Delsarte–Yudin and Cohn–Woo three-point bounds for 34 axes on ℝP⁶ with the logarithmic repulsion −ln r

N = 34 undirected axes in ℝ⁷ act as classical particles. Two at an angle θ have the distance r = sin θ. The energy E sums −ln r over all 561 pairs, and E₀ is its minimum.

Bounds are rounded outwards (lower ones down, upper ones up). The percentages that pairs and triples leave or close come from the printed bounds.

With t = cos²θ, a pair has f(t) = −½ ln(1 − t). The zonal polynomials of ℝP⁶ are P₁ = (7t − 1)/6, P₂ = (33t² − 18t + 1)/16, P₃ = (143t³ − 143t² + 33t − 1)/32, P₄ = (4199t⁴ − 6188t³ + 2730t² − 364t + 7)/384, … By the addition theorem, each structure factor S_k = 1 + (1/17) Σ_pairs P_k(t) is a sum of squares. For h = Σ c_k P_k,
E = 578 c₀ − 17 h(1) + Σ_pairs (f − h) + 17 Σ_(k≥1) c_k S_k,
so E₀ ≥ 578 c₀ − 17 h(1) if h ≤ f and c₁, c₂, … ≥ 0.

Where should h touch f? The uniform moments are ⟨t^j⟩ = 1/7, 1/21, 5/231, … If S₁ to S_m vanished, a particle's 33 partners would have Σ t^j = 34⟨t^j⟩ − 1 = 27/7, 13/21, −61/231, … up to j = m. Rule m, the Gauss or Radau quadrature for these sums, puts w partners at each root t of a polynomial. As f's derivatives are nonnegative, its Hermite interpolant there is an h ≤ f. Each has c_k ≥ 0, and proves E₀ ≥ 17 Σ w f. The last column is the rule's own 1 + Σ w P_(m+1)(t), which no real configuration can make negative. All entries are calculated from the unrounded t and w.
m | polynomial | t (w) | f(t) | lower bound | S_(m+1)
1 | 77t − 9 | 0.117 (33) | 0.06215 | 34.865 | −0.35
2 | t(81t − 13) | 0 (8.97), 0.160 (24.03) | 0, 0.08747 | 35.7370 | 1.6
At m = 3, 99t² + 198t − 25 has a root outside (0, 1). Rule 2 has S₄ = 0.92, S₅ = 0.77, S₆ = 1.3, S₇ = 0.79, S₈ = 1.1, and nothing negative up to k = 14, so by duality those degrees add nothing.

For an explicit h of degree 2, round the nodes to 0, 0.15, 0.15 (doubled where h is tangent). Calculated unrounded and shown to 7 decimals, f's divided differences are
order 0: 0, 0.0812595, 0.0812595
order 1: 0.5417298, 0.5882353
order 2: 0.3100369
h = 0.5417298t + 0.3100369t(t − 0.15)
= 0.4952242t + 0.3100369t²
= 0.08551 + 0.5694302 P₁ + 0.1503209 P₂.
Here f − h = t(t − 0.15)² f⁽³⁾(ξ)/6 ≥ 0, h(1) = 0.8052611 and E₀ ≥ 35.735.

Could real particles follow rule 2? Call its shells A, B. The polynomials ℓ_a = Σ ℓ_ak P_k that are 1 on shell a and 0 on the others are 0.1099 − 5.3407 P₁, 0.8901 + 5.3407 P₁. Sums of their products would be uniform averages, so a pair in shell c, at t, would carry 34 Σ ℓ_ak ℓ_bk P_k(t)/n_k − ℓ_a(1)δ_bc − ℓ_b(1)δ_ac triangles with the other sides a and b, where n_k = 1, 27 counts harmonics. The table uses the unrounded t and ℓ.
ab on c | Gram determinant (best signs) | count
AA on A | 1 | 4.886
AB on A | 0.84 | 3.081
BB on A | 0.679 | 20.952
AA on B | 0.84 | 1.15
AB on B | 0.679 | 7.817
BB on B | 0.647 | 15.216
The counts aren't all integers.

For three distinct particles x, y, z let u = x·y, v = x·z, p = y·z − uv and q = (1 − u²)(1 − v²). The zonal polynomials of the azimuths about x become Q₀ = 1, Q₁ = p, Q₂ = (6p² − q)/5, Q₃ = (8p³ − 3pq)/5, Q₄ = (80p⁴ − 48p²q + 3q²)/35, Q₅ = (24p⁵ − 20p³q + 3pq²)/7, … Averaged over triples, for i, j of the parity of k, M_k[i, j] = 32⟨u^i v^j Q_k⟩ + ⟨u^(i+j) (1 − u²)^k⟩ is positive semidefinite, by the same addition theorem, and the Gram determinant requires q ≥ p². A semidefinite program adds this up to total degree D, and interval arithmetic verifies its bound (D = 20 lost precision and is left out).
D | moments | nearest shells t (w) with w > 0.06, uncertified | lower bound | seconds
8 | 14 | 0 (9), 0.16 (24) | no gain | 0.2
12 | 33 | 0 (9), 0.16 (24) | no gain | 0.5
16 | 63 | 0 (9), 0.16 (24) | no gain | 1.6

The best of 1000 numerical descents has, numerically, 34 inequivalent sites, with t from 4×10⁻⁶ to 0.269. Its verified energy gives 35.7370 ≤ E₀ ≤ 35.7946. Random positions average 50.59, so the correlation energy (the amount that the upper bound saves) is 14.80. Pairs alone leave 0.39% of the correlation energy. Triples close 0% of that at D = 8, 0% at D = 12 and 0% at D = 16, leaving 0.39%.